A moment hierarchy for Cr₁₈ as a truncated triangular prism

All 18 sites are Cr³⁺ (s = 3/2). H = Σ J Sᵢ·Sⱼ over 27 bonds (model values, cm⁻¹):
J = 4 on the path 1–2–…–18, 1–14, 1–15, 2–4, 3–9, 5–7, 6–18, 8–10, 11–13, 12–17, 16–18
It has 6.9×10¹⁰ states and 12 site symmetries. Enclose its ground-state energy E₀.

Bounds are rounded outwards (lower ones down, upper ones up). Gaps and percentages come from the printed bounds.

Luttinger–Tisza. The matrix J has det(x − J) = x³(x + 8)⁴(x − 12)(x² − 4x − 64)(x² − 4x − 48)²(x² − 4x − 16)². Its lowest eigenvalue is −8 (4-fold), so J + μ ⪰ 0 for μ = 8. Then H + ½Σ μSᵢ² is a sum of squares, and E₀ ≥ −½Σ μ s(s+1) = −½(18×8×3.75) ≥ −270.00. With s² instead, unentangled states have ⟨H⟩ ≥ −162.00.

Or split H into solvable pieces and their symmetry images, and add up the minima. S(A) sums the spins on the sites A:
  2 S(1,14,15)² ≥ 2×(1/2)×(3/2) = 1.5; likewise S(2,3,4)², S(5,6,7)², S(8,9,10)², S(11,12,13)² and S(16,17,18)²
  4 S₁·S₂ ≥ −4×(3/2)×(3/2 + 1) = −15; likewise S₆·S₁₈ and S₁₀·S₁₁
  4 S₃·S₉ ≥ −4×(3/2)×(3/2 + 1) = −15; likewise S₄·S₅, S₇·S₈, S₁₂·S₁₇, S₁₃·S₁₄ and S₁₅·S₁₆
Subtract the squares' s(s+1) terms, 36×3.75 = 135. So E₀ ≥ 6×1.5 − 3×15 − 6×15 − 135 = −261. Luttinger–Tisza's optimum would make 2 S(1,14,15)² ≈ 0.0, below its minimum.

Matrix-product states of spin 0 keeping 10, 30, 100 and 300 multiplets (22 s) certify E₀ ≤ −196.98, −203.59, −206.09 and −206.25. From below, minimize ⟨H⟩ over moments that obey ⟨O†O⟩ ≥ 0 for O in a growing span of operators, and two commutator conditions that any ground state meets. Quadratics are Sᵢ·Sⱼ, Sᵢ×Sⱼ and the symmetric traceless tensors SᵢᵃSⱼᵇ (also with i = j). Gaps are relative to the best trial energy, −206.25:
  the identity and the 18 spins, which is Luttinger–Tisza with the best μ (18 moments, <0.1 s): E₀ ≥ −270.00, gap 31%
  + quadratics on the 27 bonds (177 moments, <0.1 s): E₀ ≥ −217.82, gap 5.6%
  + quadratics on 63 pairs within distance 2 (532 moments, 0.4 s): E₀ ≥ −215.40, gap 4.4%
  + quadratics on all 153 pairs (1068 moments, 3 s): E₀ ≥ −214.82, gap 4.2%
  + ⟨[H, Sᵢ·Sⱼ×Sₖ]⟩ = 0 (1068 moments, 4 s): E₀ ≥ −214.70, gap 4.1%
  + ⟨[O†, [H, O]]⟩ ≥ 0 (1068 moments, 12 s): E₀ ≥ −213.29, gap 3.4%
  + Sᵢ(Sⱼ·Sₖ) and Sᵢ·Sⱼ×Sₖ on connected sites (2565 moments, 25 s): E₀ ≥ −210.25, gap 1.9%
So −11.681 ≤ E₀/18 ≤ −11.458. Entanglement gains at least −162 + 206.25 = 44.25 cm⁻¹, and the enclosure's width, 4, is 9.0% of that.

The quadratics gain 55.18 in reaching −214.82. That bound falls to −217.84 (5% of the gain lost) without Sᵢ·Sⱼ, falls to −251.03 (66% of the gain lost) without Sᵢ×Sⱼ and falls to −214.95 (under 1% of the gain lost) without the tensors.

Uncertified mean ⟨Sᵢ·Sⱼ⟩ in the last relaxation (trial state in brackets), for 87 of the 153 pairs:
  distance 1: −2.96 (−2.96) on 3 pairs like 1–2, −1.42 (−1.36) on 12 pairs like 1–14, −1.47 (−1.46) on 6 pairs like 3–4, −2.97 (−2.95) on 6 pairs like 3–9
  distance 2: 1.02 (0.98) on 12 pairs like 1–3, 1.02 (0.95) on 12 pairs like 1–13, 1.08 (1.08) on 12 pairs like 3–5
  distance 3: −0.96 (−0.90) on 12 pairs like 1–5
  distance 4: 0.85 (0.78) on 6 pairs like 1–6
  distance 5: −0.31 (0.25) on 6 pairs like 3–17
The pieces' gap of 27% arises as the trial state's unrounded correlations give 2 S(1,14,15)² ≈ 5.8 against 1.5, 4 S₁·S₂ ≈ −11.8 against −15 and 4 S₃·S₉ ≈ −11.8 against −15.

With ⟨H⟩ at most the trial energy, quadratics and commutators certify that in any ground state ⟨Sᵢ·Sⱼ⟩, averaged over the 12 pairs like 1–14, is in [−2.08, −0.76], out of [−3.75, 2.25]. Likewise S(S+1) ≤ 12.7, so the total spin is at most 3.